Heisenberg triangular-lattice fragment of five spins with a staggered mode

With Pauli matrices X, Y, Z, and no cut-off on the quanta, whose energy is the unit,
H = h + a†a + gV(a + a†), g = 0.5,
h = 0.5(X₁ + X₂ + X₃ + X₄ + X₅) + X₁X₂ + Y₁Y₂ + Z₁Z₂ + X₂X₃ + Y₂Y₃ + Z₂Z₃ + X₂X₅ + Y₂Y₅ + Z₂Z₅ + X₃X₄ + Y₃Y₄ + Z₃Z₄ + X₃X₅ + Y₃Y₅ + Z₃Z₅ + X₄X₅ + Y₄Y₅ + Z₄Z₅,
V = Z₁ − Z₂ + Z₃ − Z₄ + Z₅.
Enclose the lowest energy E.

Bounds are rounded outwards (lower ones down, upper ones up). Gaps come from the printed numbers.

h has the lowest level −8.306. With |A|² = A†A, dropping |a + gV|² leaves h − 0.25V² ≥ −12.572, where
V² = 5 − 2(Z₁Z₂ − Z₁Z₃ + Z₁Z₄ − Z₁Z₅ + Z₂Z₃ − Z₂Z₄ + Z₂Z₅ + Z₃Z₄ − Z₃Z₅ + Z₄Z₅).
The bound ignores the commutators
C = [h, V] = −i(Y₁ − Y₂ + Y₃ − Y₄ + Y₅) + 4i(X₁Y₂ − Y₁X₂ − X₂Y₃ + Y₂X₃ − X₂Y₅ + Y₂X₅ + X₃Y₄ − Y₃X₄ − X₄Y₅ + Y₄X₅),
D = [V, C] = −2(X₁ + X₂ + X₃ + X₄ + X₅) − 16(X₁X₂ + Y₁Y₂ + X₂X₃ + Y₂Y₃ + X₂X₅ + Y₂Y₅ + X₃X₄ + Y₃Y₄ + X₄X₅ + Y₄Y₅),
C†C = 165 + 8X₁ + 24X₂ + 16(X₃ + X₄ + X₅) − 2(Y₁Y₂ + Y₁Y₄ + Y₂Y₃ + Y₂Y₅ + Y₃Y₄ + Y₄Y₅) − 32(Z₁Z₂ − X₁X₃ − X₁X₅ + Z₂Z₃ + Z₂Z₅ + Z₃Z₄ + Z₄Z₅) + 34(Y₁Y₃ + Y₁Y₅) + 64(X₂X₄ + X₃X₅) + 66(Y₂Y₄ + Y₃Y₅) − 8(X₁Y₂Y₃ + Y₁Y₂X₃ − X₁Y₂Y₄ + Y₁X₂Y₄ + X₁Y₂Y₅ + Y₁Y₂X₅ + Y₁X₃Y₄ − Y₁Y₃X₄ − Y₁X₄Y₅ + Y₁Y₄X₅ + X₂Y₃Y₄ + Y₂Y₃X₄ + Y₂X₃Y₅ + Y₂Y₃X₅ + X₂Y₄Y₅ + Y₂X₄Y₅ + X₃Y₄Y₅ + Y₃Y₄X₅) + 16(Y₁X₂Y₃ + Y₁X₂Y₅ + Y₂X₃Y₄ + X₂Y₃Y₅ + Y₂Y₄X₅ + Y₃X₄Y₅) + 32(X₁Y₂X₃Y₄ − X₁Y₂Y₃X₄ − Y₁X₂X₃Y₄ + Y₁X₂Y₃X₄ − X₁Y₂X₄Y₅ + X₁Y₂Y₄X₅ + Y₁X₂X₄Y₅ − Y₁X₂Y₄X₅ − X₂X₃Y₄Y₅ − X₂Y₃Y₄X₅ − Y₂X₃X₄Y₅ − Y₂Y₃X₄X₅) + 64(X₂Y₃X₄Y₅ + Y₂X₃Y₄X₅).

Eigenstates have ⟨[H, Va]⟩ = ⟨(C − V)a − gV²⟩ = 0. Adding cg times this and its adjoint turns the square into |a + g(1 − c)V − gcC|², and leaves h − g²[(1 + c²)V² − c(1 − c)D + c²C†C]. Its lowest level, a lower bound on E for any c, is at least −12.273 at c = 0.02, −12.153 at 0.03, −11.974 at 0.05, −12.000 at 0.1 and −13.285 at 0.15 (near the best of eleven values tried, 8 ms in all). For c = 0.05 the operator is
h − 0.250625V² + 0.011875D − 0.000625C†C.

The adiabatic bound works with the coordinate q = (a + a†)/2 instead. The zero-point energy of an oscillator of frequency κ gives a†a ≥ (1 − κ²)q² − (1 − κ)/2, and what is left can be minimized at each q. The lowest level of h + qV is concave in q, so it lies above its chords, and its slope is at most 5 in size. At q = 0, ±0.4, …, ±3.2 it is at least −8.307, −9.07, −10.471, −12.086, −13.81, −15.601, −17.436, −19.302, −21.192. With κ = 0.05 the worst piece is −6.426 − 4.5875q + 0.9975q² − 0.475, at q ≈ 2.299, so E ≥ −12.176. A finer and wider grid gives −12.172 at κ = 0.05, and a coherent state at q = 2.3 gives E ≤ −11.683.

Ritz gives −9.139 with 1 quantum, −9.767 with 2, −10.707 with 4, −11.518 with 8 and −11.70971 with 16. From below, E ≥ x if every 32×32 pivot Fₙ = h + n − x − (n + 1)g²VFₙ₊₁⁻¹V is positive, where a completed square shows Fₙ ≥ n/2 for large n. With that and Ritz at 44 quanta, E is in [−11.7101881, −11.7101880] (70 ms). Relative to the shift from h's level (≈ 3.40) the gaps are 25% (square), 7.8% (commutator) and 14% (adiabatic).

uncertified means | h | V² | D | C†C
lowest level at c = 0 | −7.58 | 19.95 | 67.48 | 202.29
at c = 0.05 | −7.14 | 21.43 | 56.76 | 215.62
Ritz state, with ⟨a†a⟩ ≈ 5.3 | −6.40 | 22.62 | 43.62 | 312.89

As g varies, with the lower bounds on the left:
g | square | commutator (c) | adiabatic (κ) | E | coherent state
0.125 | −8.524 | −8.422 (0.15) | −8.416 (0.8) | [−8.373, −8.372] | −8.306
0.25 | −9.217 | −8.841 (0.15) | −8.840 (0.3) | [−8.642, −8.641] | −8.431
0.375 | −10.511 | −9.862 (0.1) | −10.002 (0.1) | [−9.589, −9.588] | −9.525
0.5 | −12.572 | −11.974 (0.05) | −12.172 (0.05) | [−11.711, −11.710] | −11.683
0.75 | −19.400 | −18.956 (0.03) | −19.357 (0) | [−18.866, −18.865] | −18.849
1 | −29.820 | −29.528 (0.02) | −29.991 (0) | [−29.494, −29.493] | −29.488